An interlayer exciton above a metal gate in a magnetic field

The carriers' planes are d = 0.5 apart, and the nearer is 5 from the gate, so v = 1/√(r² + 0.25) − 1/√(r² + 110.25). In excitonic units the relative motion in the continuum plane has H = −½∇² + V, with V = −v + 0.005r² for equal masses and zero pseudomomentum in a field B = 0.2. Enclose E, the lowest level with angular momentum m = 0.

Bounds are rounded outwards (lower ones down, upper ones up), and coefficients so as to raise the parabola. Gaps and percentages come from the printed numbers.

Near 0, v ≈ 40/21, and far out v ≈ 55/r³. Since V ≥ −1/r, the Coulomb level with no nodes, n = 1/2, gives E ≥ −1²/(2·0.5²) = −2. V is concave in r², so it lies below the parabola −1.001 + 0.2322r² that touches at r = 1.2. Its frequency is ω = √0.4644, so E ≤ −1.001 + ω ≤ −0.319.

The positive function ψ = (r + 0.58)^(0.754) exp(−1.3r) has
  Hψ/ψ = V − 0.845 + 1.6302/(r + 0.58) + 0.092742/(r + 0.58)².
Interval arithmetic shows that this exceeds −0.583 everywhere, so by Barta's theorem E does too.
Some values, each from the unrounded v:
r | r·v | V | parabola | Hψ/ψ
0.03 | 0.0570 | −1.90 | −1.00 | 0.176
0.1 | 0.187 | −1.87 | −0.999 | −0.113
0.3 | 0.486 | −1.62 | −0.980 | −0.492
0.6 | 0.711 | −1.18 | −0.917 | −0.580
0.9 | 0.789 | −0.872 | −0.813 | −0.574
1 | 0.800 | −0.795 | −0.769 | −0.571
2 | 0.783 | −0.372 | −0.0722 | −0.571
3 | 0.712 | −0.192 | 1.09 | −0.575
6 | 0.500 | 0.0966 | 7.36 | −0.499

Temple's E ≥ ⟨H⟩ − variance/(ρ − ⟨H⟩) needs a floor ρ under all but one level of m = 0. Counting nodes in a staircase below V gives ρ = 0.044. The trial φ = (1 + 1.3r)exp(−1.3r) has Hφ = (1.69 − 1.0985r)exp(−1.3r) + Vφ, so ⟨H⟩ ≈ 0.28167 − 0.84210 + 0.00986 = −0.55057, the first term being kinetic, with variance 0.00220. Subtracting 0.00220/0.595 gives E ≥ −0.5543.

Lehmann's and Ritz's bounds from (1 + αr)exp(−αr), with a geometric sequence of α chosen afresh in each row. The moments (uncertified) are Ritz's, and the variance is that of the mixture with the highest Temple bound. Gaps are relative to the last ⟨v⟩.
functions | first α | ratio | ⟨r⟩ | ⟨v⟩ | variance | lower | upper | gap/⟨v⟩ | seconds, given the α
1 | 1.3 | – | 1.20 | 0.842 | 0.0022 | −0.5543 | −0.5505 | 0.0044 | 0.03
2 | 1.4 | 3 | 1.12 | 0.879 | 3.8e-4 | −0.55203 | −0.55138 | 7.5e-4 | 0.03
3 | 1.4 | 2 | 1.13 | 0.875 | 2.9e-4 | −0.55185 | −0.55147 | 4.4e-4 | 0.03
5 | 0.9 | 1.5 | 1.15 | 0.869 | 6.5e-5 | −0.5517265 | −0.5517187 | 9.0e-6 | 0.05
8 | 1 | 1.3 | 1.15 | 0.868 | 6.2e-7 | −0.55172083 | −0.55172051 | 3.7e-7 | 0.07

So −0.55172083 ≤ E ≤ −0.55172051. Half of the variance comes from r < 0.47 with one function, and from r < 4.3 with 8. Relative to ⟨v⟩, the earlier lower bounds fall short of the best upper one by 167% (Coulomb) and 3.6% (Barta).

Varying B:
B | parabola | lower | upper
0.07 | −0.326 | −0.55987 | −0.55986
0.14 | −0.323 | −0.55642 | −0.55640
0.2 | −0.319 | −0.55173 | −0.55172
0.28 | −0.312 | −0.54319 | −0.54318
0.56 | −0.271 | −0.49647 | −0.49645